A two-dimensional exciton with Rashba coupling in both bands

In effective atomic units, H = ½p² + 1.5(σ_xp_y − σ_yp_x) + 0.2(τ_xp_y − τ_yp_x) − 1/r describes the relative motion at zero total momentum, with Pauli matrices σ and τ for the two carriers and no exchange. Enclose E, the lowest level with J_z = L_z + (σ_z + τ_z)/2 = 0 and odd parity under x → −x combined with σ_xτ_x, in the 2D continuum.

Bounds are rounded outwards (lower ones down, upper ones up), and each ε up to which W ≥ 0 is proved is rounded down. Gaps and percentages come from the printed numbers.

The mirror parity makes the two helicities opposite, so the couplings subtract. Without the attraction, H₀ has in this sector the lowest band ½p² − √((1.3p_y)² + (1.3p_x)²). Its minimum is at |p| = 1.3, where the energy is E₀ = −1.3²/2 = −0.845. Below, a label (m, spin) stands for its normalized projection on the mirror sector, so that m = 0 with ↑↓ has the spinor (|↑↓⟩ − |↓↑⟩)/√2.

Absorbing the coupling into a matrix gauge field costs at most (2.89 + 2.89)/2, so the diamagnetic inequality gives E ≥ −2 − 2.89 = −4.89. Giving 0.3p² to the attraction puts its lowest level in this sector, n = 1/2, at −2/0.6. Then the band of H₀ − 0.3p² starts at −1.3²/0.8 = −2.1125. Together, E ≥ −5.446. From above, the trial function e^(−λr) with n, m, spin = 1/2, 0, ↑↓ has ⟨H⟩ = 0.5λ² − 2λ, and λ = 2 gives E ≤ −2.

To prove E ≥ ε, show that H − ε has no negative eigenvalue. For a share t of the kinetic energy, write H − ε = [t(p² + λ²)/2 − 1/r] + W. The bracket is diagonal in the Sturmians, which are Coulomb functions with the common exponent λ and ⟨1/r⟩ = 1. Its entries are tλn − 1, with n = radial nodes + |m| + ½, so only the first few are negative. If W ≥ 0, then W ≥ WP(PWP)⁻¹PW for any projector P (Aronszajn), and with P on a few Sturmians that leaves a finite matrix. For one function φ, with w = ⟨s, Wφ⟩ on each Sturmian s, the determinant changes sign, so that one negative eigenvalue is lifted, if ⟨φ, Wφ⟩ + Σw²/(tλn − 1) < 0. Sturmians left out of a table have w = 0.

Take t = 0.56, λ = 2.5 and ε = −3.68. Then the band of H₀ − 0.28p² starts at −1.3²/0.88 = −169/88. That is at least ε + tλ²/2 = −1.93, so W ≥ 0. For the single Sturmian φ with n, m, spin = 1/2, 0, ↑↓,
  Wφ = [0.55/r + 0.555 + 1.5(σ_xp_y − σ_yp_x) + 0.2(τ_xp_y − τ_yp_x)]φ.
The table has each operator's element between s and φ at λ = 1. By scaling, w is their sum with the weights 0.555/2.5 = 0.222, 1.5 and 0.2, plus 0.55 for s = φ.
s (n, m, spin) | overlap | σ_xp_y − σ_yp_x | τ_xp_y − τ_yp_x | w | tλn − 1 | w²/(tλn − 1)
1/2, 0, ↑↓ | 1/2 | 0 | 0 | 0.6610 | −0.3 | −1.456
3/2, 0, ↑↓ | −1/2 | 0 | 0 | −0.1110 | 1.1 | 0.01120
3/2, 1, ↓↓ | 0 | √2/2 | −√2/2 | 0.9192 | 1.1 | 0.7681
The last column and ⟨φ, Wφ⟩ = 0.6610 add up to −0.016 < 0. That lifts the bracket's only negative entry, so E ≥ −3.68.

A mixture φ = Σ c·s does better, at t = 0.52, λ = 2.5 and ε = −3.44. Then the band of H₀ − 0.26p² starts at −1.3²/0.96 = −169/96. That covers ε + tλ²/2 = −1.815. With ⟨X⟩ for ⟨s, Xφ⟩ at λ = 2.5,
  w = ⟨s, Wφ⟩ = 1.2·n·c + 0.315⟨1⟩ + 1.5⟨σ_xp_y − σ_yp_x⟩ + 0.2⟨τ_xp_y − τ_yp_x⟩.
s (n, m, spin) | c | ⟨1⟩ | ⟨σ_xp_y − σ_yp_x⟩ | ⟨τ_xp_y − τ_yp_x⟩ | w | tλn − 1 | w²/(tλn − 1)
1/2, 0, ↑↓ | 20 | 4.0000 | −4.2426 | 4.2426 | 7.7446 | −0.35 | −171.37
3/2, 0, ↑↓ | 0 | −3.6000 | 0 | 0 | −1.1340 | 0.95 | 1.3536
3/2, 1, ↓↓ | −6 | −3.60000 | 14.8492 | −14.8492 | 7.3700 | 0.95 | 57.176
5/2, 0, ↑↓ | −1 | −1.0000 | 4.2426 | −4.2426 | 2.2004 | 2.25 | 2.1519
5/2, 1, ↓↓ | 0 | 2.07846 | 0 | 0 | 0.65471 | 2.25 | 0.191
7/2, 0, ↑↓ | 0 | 0.60000 | 0 | 0 | 0.18900 | 3.55 | 0.0101
7/2, 1, ↓↓ | 0 | 0 | −1.7321 | 1.7321 | −2.2517 | 3.55 | 1.4282
Here Σ cw = 108.5 and the last column sums to −109.1. Their total is negative, so E ≥ −3.44.

Now P takes all Sturmians with n ≤ N. The upper bound is Rayleigh–Ritz's in the same shells, with its own λ, and both are checked in interval arithmetic.
N | functions | λ | t | lower | upper | gap/binding | seconds, given λ
1/2 | 1 | 2.7 | 0.52 | −3.66 | −2.0 | 0.65 | 0.008
3/2 | 3 | 2.6 | 0.51 | −3.449 | −3.345 | 0.040 | 0.008
5/2 | 5 | 2.6 | 0.506 | −3.4211 | −3.4096 | 0.0045 | 0.009
9/2 | 9 | 2.6 | 0.505 | −3.418641 | −3.418557 | 3.3e-5 | 0.01
13/2 | 13 | 2.6 | 0.5 | −3.41862276 | −3.41862219 | 2.2e-7 | 0.008
The binding energy obeys 2.57362219 ≤ E₀ − E ≤ 2.57362276, and relative gaps use its lower end. The earlier lower bounds fall short of the best upper one by 57% (diamagnetic inequality), 79% (shared kinetic energy), 10% (one-function projection) and 0.83% (mixture).

Perturbation theory from −2 adds −1.69 (|m| = 1) at second order. Its total, −3.690, is below the best lower bound by 11% of the binding energy.

At N = 9/2 and λ = 2.6, a small t leaves more Sturmians with tλn < 1, and a large t makes W ≥ 0 fail sooner:
t | 1/(tλ) | W ≥ 0 is proved up to ε = | lower
0.05 | 7.69 | −1.059 | none found
0.1 | 3.85 | −1.277 | −3.4202
0.3 | 1.28 | −2.222 | −3.41876
0.505 | 0.762 | −3.414 | −3.418641
0.75 | 0.513 | −5.915 | −5.92

The best Ritz function's moments (uncertified), with the first trial's in brackets, are ⟨1/r⟩ ≈ 4.30 (4.00), ⟨r⟩ ≈ 0.451 (0.500), ⟨σ_xp_y − σ_yp_x⟩ ≈ −1.95 (0), ⟨τ_xp_y − τ_yp_x⟩ ≈ 1.95 (0) and ⟨σ·τ⟩ ≈ −2.00 (−3.00). The weights of abs(m) = 0 and 1 are 0.75115 and 0.24885.

Other levels, bounded the same way:
sector | level | lower | upper | level − E ≥ | ≤
J_z = 0, even mirror parity | 1 | −4.2839 | −4.2838 | −0.8653 | −0.8651
J_z = 1 | 1 | −3.9288 | −3.9287 | −0.5102 | −0.5100
J_z = 2 | 1 | −2.1498 | −2.1497 | 1.2688 | 1.2690

The sector's lowest level of H + g(σ_xp_y − σ_yp_x) is concave in g, and its slope is the mean ⟨σ_xp_y − σ_yp_x⟩. So the chords between lower bounds at ±g and E ≤ −3.41862219 enclose that mean.
g | lower at g | lower at −g | mean ≥ | ≤
0.4 | −4.28385119 | −2.72763330 | −2.17 | −1.72
0.04 | −3.49760427 | −3.34137093 | −1.975 | −1.931
0.005 | −3.42840122 | −3.40887132 | −1.9559 | −1.9501